Bounds on the charge gap of a C₁₂H₁₀ hydrocarbon with one square and one hexagon in the Hubbard model

The molecule is C₁₂H₁₀, with the SMILES C=Cc1ccccc1C1=CC=C1. Its 12 carbons, numbered in that order, have one π orbital each, and the 13 bonds are 1–2–…–12, 3–8 and 9–12. The Hamiltonian is H = −t Σ hᵢⱼ + U Σ nᵢ↑nᵢ↓, where hᵢⱼ = Σσ (c†ᵢσ cⱼσ + h.c.) hops along a bond. Here t = 1 and U = 2, so energies are in units of t.

E(N) is the lowest energy of this finite lattice model with N π electrons and any spin. We bound Δ = E(13) + E(11) − 2E(12), the model's ionization energy less its electron affinity.

Bounds are rounded outwards (lower ones down, upper ones up). Differences and percentages come from the printed numbers.

The Hückel levels are ±2.3665, ±1.9363, ±1.4142, ±1.0753, ±0.7030 and 0 (twice), so 12 free electrons leave an open shell, with two in the two orbitals at 0. The graph is bipartite, so particle–hole symmetry gives E(13) = E(11) + 2.

energy | N = 11 | N = 12 | N = 13 | second difference
free electrons | −14.9906 | −14.9906 | −14.9906 | 0.0000
least interaction energy | 0 | 0 | 2 | 2
best determinant found (upper bounds) | −10.200 | −9.556 | −8.200 | 0.712
Lanczos vector (upper bounds) | −10.916 | −10.273 | −8.916 | 0.714

The Lanczos vectors have spins 1/2, 0 and 1/2. To prove Δ > 0, lower bounds on E(11) and E(13) must add up to more than 2×(−10.273) = −20.546. For each N we minimize ⟨H⟩ over moments for which ⟨A†B⟩ is a positive semidefinite matrix and ⟨A†(Σnᵢ − N)⟩ = 0, averaging over the symmetry (10↔12), and verify the dual solution in interval arithmetic. For N = 11 and 13 every multiplet has a member with total Sᶻ = ½, so that is fixed too. Rung 0 draws A and B from 1, cᵢσ, nᵢ, nᵢ↑nᵢ↓, cᵢ↑cᵢ↓ and the spins Sᵢ, and each later rung adds a family, all together with adjoints, spin-rotated images and i ↔ j.

rung | added | most moments | seconds | E(11) ≥ | E(12) ≥ | E(13) ≥ | Δ ≥ | Δ ≤
0 | – | 758 | 1.7 | −14.991 | −14.991 | −12.991 | −7.436 | 10.150
1 | nᵢ↓cᵢ↑ on the 12 atoms | 1092 | 2.5 | −11.615 | −10.935 | −9.615 | −0.684 | 2.038
2 | Sᶻᵢcⱼ↑ + S⁻ᵢcⱼ↓ on the 13 bonds | 2375 | 17 | −11.226 | −10.517 | −9.226 | 0.094 | 1.202
3 | nᵢcⱼ↑ on the 13 bonds | 4358 | 88 | −11.195 | −10.506 | −9.195 | 0.156 | 1.180

Rung 2 is the first to prove Δ > 0. By the last, 12 electrons are favoured over both 11 and 13 for every chemical potential between −10.273 + 11.195 = 0.922 and −9.195 + 10.273 = 1.078. The last brackets on the three energies are 0.279, 0.233 and 0.279 wide, which makes that on Δ 1.024 wide, or 143% of the trial states' |Δ|.

Rung 2 gives these bounds when it is told less about the sector.

rung 2 with | E(11) ≥ | E(12) ≥ | E(13) ≥ | Δ ≥ | Δ ≤
no condition on Sᶻ | −11.275 | −10.517 | −9.275 | −0.004 | 1.202
only ⟨Σnᵢ⟩ = N | −11.275 | −10.517 | −9.275 | −0.004 | 1.202

These are some of the last rung's uncertified moments, with the symmetry-averaged trial states' in brackets.

moment | N = 11 | N = 12 | N = 13
⟨n₁⟩ | 0.940 (0.935) | 1.000 (1.000) | 1.060 (1.065)
⟨n₂⟩ | 0.955 (0.966) | 1.000 (1.000) | 1.045 (1.034)
⟨n₃⟩ | 0.920 (0.908) | 1.000 (1.000) | 1.080 (1.092)
⟨n₄⟩ | 0.950 (0.966) | 1.000 (1.000) | 1.050 (1.034)
⟨n₅⟩ | 0.930 (0.914) | 1.000 (1.000) | 1.070 (1.086)
⟨n₆⟩ | 0.949 (0.964) | 1.000 (1.000) | 1.051 (1.036)
⟨n₇⟩ | 0.935 (0.927) | 1.000 (1.000) | 1.065 (1.073)
Σ⟨nᵢ↑nᵢ↓⟩ | 1.450 (1.647) | 1.795 (1.925) | 2.450 (2.647)

For other values of U rung 2 gives:

U | E(11) | E(12) | E(13) | Δ ≥ | trial Δ | Δ ≤
1 | [−12.869, −12.755] | [−12.526, −12.409] | [−11.869, −11.755] | 0.080 | 0.308 | 0.542
4 | [−9.020, −8.314] | [−7.678, −7.190] | [−5.020, −4.314] | 0.340 | 1.752 | 2.728
8 | [−6.814, −5.814] | [−4.733, −4.182] | [1.186, 2.186] | 2.736 | 4.736 | 5.838
16 | [−5.180, −4.147] | [−2.565, −2.205] | [10.820, 11.853] | 10.050 | 12.116 | 12.836